Error bounds on the quadrupole moment Θ_xx of 1,2-azaborine

1,2-Azaborine, C₄H₆BN, is the planar ring NH–BH–CH–CH–CH–CH, numbered 1 to 6 in that order. The ring atoms lie on a circle in the yz plane, with z pointing from its centre to N1 and numbers increasing from +z towards +y, and outside bonds are radial. It has N1–B2 = 1.44, B2–C3 = 1.52, C3–C4 = 1.38, C4–C5 = 1.42, C5–C6 = 1.37, C6–N1 = 1.36, N–H = 1.01, B–H = 1.19 and C–H = 1.09 Å. Ĥ is the Coulomb Hamiltonian of 6 π electrons (36 more are frozen) in 6 orbitals: π₁² π₂² π₃² of Hartree–Fock (RHF) in cc-pVDZ, and the 3 virtual π combinations closest to the STO-3G space. Its rounded integrals define a finite-basis problem, not the continuum one. Energies are in mEh, with totals counted from E(RHF) = −234.153 Eh. The Fock levels are π₁ −533 (47% on N1), π₂ −390 (36% on C4), π₃ −299 (30% on C3), π₄ 212 (30% on C4), π₅ 279 (42% on B2) and π₆ 458. Percentages are uncertified weights of orbitals on atoms and, below, of vectors in excitations i → a of the RHF determinant (only the largest are listed).

ψ is the lowest of 175 ¹A′ states (in Cs), and A is the quadrupole moment Θ_xx, ½Σq(3x² − r²) over all charges q, about the centre of nuclear charge (in ea₀²). Operators are projected on these states. Atomic orbitals are the valence STO-3G functions, projected on the active orbitals and Löwdin-orthogonalized. Enclose ⟨A⟩ in ψ from the means E, a and standard deviations σ, Δ of Ĥ, A in trial states φ: configuration interaction truncated by excitation rank. A sharp floor under the second level may be used. Bounds are rounded outwards. Widths are taken from the printed bounds; other table entries, intermediate steps and diagnostics use unrounded values.

As an exception, ratios quoted in the text come from the printed numbers. Bounds on sin θ are rounded up, and the worst-case cos θ down.

The one-electron matrix of A has the rounded eigenvalues 1.317, 1.869, 2.139, 2.851, 2.989, 3.312, and the nuclei and frozen electrons add −16.388. Filling the unrounded ones from either end with 3 pairs gives A₋ = −5.74 ≤ A ≤ A₊ = 1.92. Shell by shell, RHF gives −16.388 (nuclei and frozen electrons) + 2×1.642 (π₁) + 2×1.994 (π₂) + 2×1.936 (π₃) ≈ −5.2. The determinant's Δ² = 2×0.272² (π₁ → π₄) + 2×0.247² (π₁ → π₆) + 2×0.197² (π₃ → π₅) + 2×0.184² (π₃ → π₆) + 2×0.158² (π₁ → π₅) + 2×0.117² (π₂ → π₅) + … ≈ 0.723², and its σ² = 207² is 12% π₂ π₃ → π₄ π₅, 11% π₂² → π₄² and 8.8% π₃² → π₅². The second ¹A′ level (57% π₃ → π₄), rounded down, is β = 216. A verified Cholesky factorization of Ĥ − β plus a rank-one term proves that only ψ lies below it (this step needs the whole matrix, and is not timed below).

Write ψ = φ cos θ + χ sin θ, with χ ⊥ φ. Any admixture of levels above β adds to the spread of φ's energy, so (Temple, Eckart) tan θ ≤ σ/(β − E), which for CISD is 58.17/(216 + 50.7): at worst, sin θ = 0.2132 and cos θ = 0.9770. If B ⪰ 0 has mean b in φ, Cauchy–Schwarz gives ⟨B⟩ ≥ ⟨ψ|B|φ⟩²/b ≥ (b cos θ − Δ sin θ)²/b for a positive bracket (Weinhold). Here a = −5.137 and Δ = 0.8615. For B = A + 5.74 the bracket is 0.603×0.9770 − 0.8615×0.2132 = 0.405, so ⟨A⟩ ≥ −5.74 + 0.405²/0.603 ≈ −5.47. For B = 1.92 − A the bracket is 7.057×0.9770 − 0.8615×0.2132 = 6.711, so ⟨A⟩ ≤ 1.92 − 6.711²/7.057 ≈ −4.46.

The same steps for each trial state, with the milliseconds taken to find it, give:
φ | dimension | ms | E | σ | a | Δ | sin θ ≤ | lower | upper
RHF | 1 | <0.1 | 0.0 | 207 | −5.245 | 0.723 | 0.693 | A₋ | −1.12
CISD | 55 | 0.4 | −50.7 | 58.2 | −5.137 | 0.861 | 0.214 | −5.47 | −4.46
CISDT | 120 | 0.8 | −51.4 | 51.1 | −5.136 | 0.863 | 0.188 | −5.44 | −4.57
CISDTQ | 165 | 1 | −53.0 | 5.96 | −5.124 | 0.881 | 0.0222 | −5.163 | −5.081
CISDTQ5 | 174 | 1 | −53.0 | 4.74 | −5.124 | 0.881 | 0.0177 | −5.155 | −5.090

The RHF value, −5.2454, is first excluded by CISDTQ, and CISDTQ5 proves that correlation in this space raises ⟨A⟩ by 0.090 to 0.156 ea₀². ⟨A⟩ is negative, as RHF is the first to prove. The width at CISDTQ5 is 54% of 0.121, the distance from RHF's −5.245 to the uncertified true −5.124.

Diagonalization (uncertified) gives E₀ = −53.04 and ⟨A⟩ = −5.1240, and locates the slack. For some of the trial states, the table compares the bound on sin θ that an exact E₀ would allow with the true value, and then shows what the error χ is made of and how much it changes ⟨A⟩:
φ | E − E₀ | Eckart's √((E − E₀)/(β − E₀)) | true sin θ | χ | cosine of χ and (A − a)φ | linear term, sin 2θ ⟨χ, Aφ⟩ | ⟨A⟩ − a
CISD | 2.3 | 0.094 | 0.043 | 54% quadruples | 0.087 | 0.0065 | 0.013
CISDT | 1.6 | 0.078 | 0.033 | 92% quadruples | 0.12 | 0.0071 | 0.012
CISDTQ | 0.015 | 0.0074 | 0.0025 | 50% 5-fold excitations | 0.0016 | 7.0×10⁻⁶ | 4.7×10⁻⁵
CISDTQ5 | 0.0081 | 0.0055 | 0.0017 | 98% 6-fold excitations | 0.022 | 6.6×10⁻⁵ | 8.5×10⁻⁵

At CISDT, the bound on sin θ is 5.7 times the truth: it allows for an error only 269 above E₀, while the root-mean-square excitation is 1540. For CISDT, (A − a)φ is 56% singles and χ mainly quadruples, and taking the two as parallel overstates the linear term 8.3-fold.

With CISDTQ5's sin θ ≤ 0.0177, other observables are bounded too:
observable | range | RHF | a | Δ | lower | upper
π population of C4, the number of electrons in its atomic orbital | [0, 2] | 0.898 | 0.927 | 0.605 | 0.905 | 0.949
occupation of π₄, the number of electrons in that orbital | [0, 2] | 0 | 0.068 | 0.321 | 0.057 | 0.080